A moment bootstrap for the t–J model on a two-dimensional net with four-rings, hexagons and three sites per cell at n = 5/6

Spin-½ electrons move on an infinite two-dimensional lattice with sites A, B and C in each cell, and the operators c are projected so that no site is doubly occupied. Each cell's bonds, with the far end's cell offset in brackets, are of three types:
  α: A–B
  β: B–C, C–A(0,1)
  γ: A–A(1,0), B–B(1,0)
Coordination numbers are 4 for A and B, and 2 for C.

  H = Σ_bonds [−t T_ij + J(S_i·S_j − (1/4) n_i n_j)],

with T_ij = Σ_σ (c†_iσ c_jσ + h.c.), n_i = n_i↑ + n_i↓ and S_i the spin at i. Here t = 1 and J = 0.3. There are n = 5/6 electrons per site, or 5/2 per cell, and e is the ground-state energy per site. Which families of operators raise the lower bound on e most?

Bounds on e are rounded outwards (lower ones down, upper ones up). Gaps and percentages come from the rounded bounds.

For any operators O_a, the matrix ⟨O_a† O_b⟩ is positive semidefinite. The expectation values (moments) of a ground state averaged over the symmetries of H obey this. So the least energy of all symmetric moments that do, and that have the given density, is a lower bound, which a sum of squares certifies. Sites are named by position, so B10 is site B of cell (1,0). The equations of motion
  [c↑(A11), H] = −[c↑(A01) + c↑(C10) + c↑(B11) + c↑(A21)] − 0.075 [n(A01) + n(C10) + n(B11) + n(A21)] c↑(A11) + 0.15([S(A01) + S(C10) + S(B11) + S(A21)]·σ c(A11))↑ + 0.5 n(A11) [c↑(A01) + c↑(C10) + c↑(B11) + c↑(A21)] − (S(A11)·σ [c(A01) + c(C10) + c(B11) + c(A21)])↑,
  [c↑(C00), H] = −[c↑(B00) + c↑(A01)] − 0.075 [n(B00) + n(A01)] c↑(C00) + 0.15([S(B00) + S(A01)]·σ c(C00))↑ + 0.5 n(C00) [c↑(B00) + c↑(A01)] − (S(C00)·σ [c(B00) + c(A01)])↑
suggest which O to try, with σ the Pauli matrices.

Positive density matrices on single bonds, kept throughout, give e ≥ −0.9092. At that optimum the amplitudes g = ⟨c†_i↑ c_j↑⟩ around site A have Σg² = 3 × 0.103² + 0.067² ≈ 0.036, within Pauli's limit ⟨n↑⟩(1 − ⟨n↑⟩) = 0.397 × 0.603 ≈ 0.239. Operators are taken from windows: those of radius 0 to 4, counted in bonds, around the sites A00 A10 hold 2, 8, 18, 32 and 50 sites. Taking as O every c_i and c†_i in the largest window gains nothing at this precision. That optimum has Σg² = 3 × 0.103² + 0.067² ≈ 0.036. The site is empty, spin up or spin down with probabilities 0.206, 0.397 and 0.397, and Cauchy–Schwarz limits Σg² to 0.206 × 0.397 ≈ 0.082.

Upper bounds come from trial states. Uncorrelated sites, filled at random, have energy −25/288. A Fermi sea with one fixed spin direction on each site in a doubled cell (a net spin of 0.25 per site, densities that differ by up to 0.13 on equivalent sites) gives e ≤ −0.4667. Separate strips holding 9/10 of the bonds, in matrix-product states of bond dimension 120, give e ≤ −0.5705. A gap is the distance from a lower bound to −0.5705, relative to the energy −25/288 + 0.5705 ≈ 0.4837 gained over the uncorrelated sites.

Each round now tries every remaining family and keeps the best. One-site operators fill the window of radius 2, and the others that of radius 1, which has 8 bonds. Here a pair i, j is a bond; a triple i, j, k is any three connected sites; l is two bonds from i; ñ_i = n_i − 2/3. Adjoints and all spin components are included. The 5-site ρ is the density matrix of the sites A00 B00 C00 A10 B10. A ground state also has ⟨[H, O]⟩ = 0, which is tried for number-conserving O of low degree whose equation needs no new moments. Trials above a size limit were skipped. Each entry is the rise of the rounded lower bound, in percent of the distance 0.3387 from −0.9092 to the upper bound, and 0 stands for anything under 0.05.
family | new moments at first | round 1 | round 2 | round 3 | round 4
{n_i, S_i, c†_i c_j} | 172 | 23.2 | 0.3 | 0.8 | 0
c_i c_j | 26 | 0 | 1.4 | 0.8 | 0
ñ_i c_j | 203 | 0 | 1.7 | 2.0 | kept
S_i c_j | 235 | 53.2 | kept | kept | kept
ñ_i ñ_j c_k | 823 | 0 | 1.3 | not tried | not tried
c_i c_j c_k | 298 | 0 | 0 | 0.2 | 0
ñ_i c_l | 379 | 0 | 0.1 | 1.4 | not tried
S_i c_l | 472 | 0 | 4.0 | kept | kept
5-site ρ | 528 | 44.6 | 2.7 | 1.3 | 0.6
⟨[H, O]⟩ = 0 | 0 | no equations | no equations | no equations | 0.1
Once S_i c_j is in, the gain from S_i c_l grows from 0% to 4.0%. Once S_i c_j is in, the gain from ñ_i c_j grows from 0% to 1.7%. Most of what 5-site ρ offered in round 1 is also supplied by S_i c_j. Most of what {n_i, S_i, c†_i c_j} offered in round 1 is also supplied by S_i c_j.

In the ladder each row adds to those above it. The last columns are some uncertified means at one optimum. Sums and limits use their unrounded values.
added | moments | largest matrix | seconds for this solve alone | lower bound | gap | T_ij on α | S_i·S_j on α | S_i·S_j on β | T_ij on γ | S_i·S_j on γ | Σg² | its Cauchy–Schwarz limit
bonds only | 11 | 2 | <0.1 | −0.9092 | 70% | 0.412 | −0.441 | −0.529 | 0.412 | −0.441 | 0.036 | 0.082
c_i | 110 | 50 | 0.1 | −0.9092 | 70% | 0.412 | −0.441 | −0.529 | 0.412 | −0.441 | 0.036 | 0.082
S_i c_j | 345 | 66 | 0.3 | −0.7289 | 33% | 0.341 | −0.134 | −0.370 | 0.345 | −0.168 | 0.027 | 0.081
S_i c_l | 911 | 90 | 1 | −0.7155 | 30% | 0.339 | −0.090 | −0.371 | 0.347 | −0.127 | 0.027 | 0.081
ñ_i c_j | 1211 | 106 | 2 | −0.7086 | 29% | 0.339 | −0.079 | −0.352 | 0.342 | −0.127 | 0.027 | 0.081
5-site ρ | 1572 | 106 | 4 | −0.7067 | 28% | 0.329 | −0.077 | −0.352 | 0.344 | −0.127 | 0.026 | 0.081
A spin with four neighbours has Σ_j S_i·S_j ≥ −1.5. In the row 'c_i', site A holds a spin with probability 0.794, which allows −1.191, yet the sum is −1.853. The later rows respect this to 0.01 at that site.

From the bound −0.7067 after round 4, leaving out S_i c_j costs 0.0410; c_i costs 0.0344; S_i c_l costs 0.0072; ñ_i c_j costs 0.0045; 5-site ρ costs 0.0019.

The gap 0.1362 of the best bound splits among the terms of H by the difference of their uncertified means:
term | coefficient per site | mean in the bound | in the best trial state | part of the gap
T_ij on α bonds | −1/3 | 0.3289 | 0.3186 | 0.003
S_i·S_j on α bonds | 0.1 | −0.0772 | −0.0003 | 0.008
T_ij on β bonds | −2/3 | 0.2759 | 0.2044 | 0.048
S_i·S_j on β bonds | 0.2 | −0.3520 | −0.3021 | 0.010
T_ij on γ bonds | −2/3 | 0.3436 | 0.2604 | 0.055
S_i·S_j on γ bonds | 0.2 | −0.1269 | −0.0643 | 0.013
Three smaller terms, not listed, make up −0.001.

Result: −0.7067 ≤ e ≤ −0.5705, a gap of 28%. The best mean-field energy found, −0.4667, is too high by 0.1038 to 0.2400.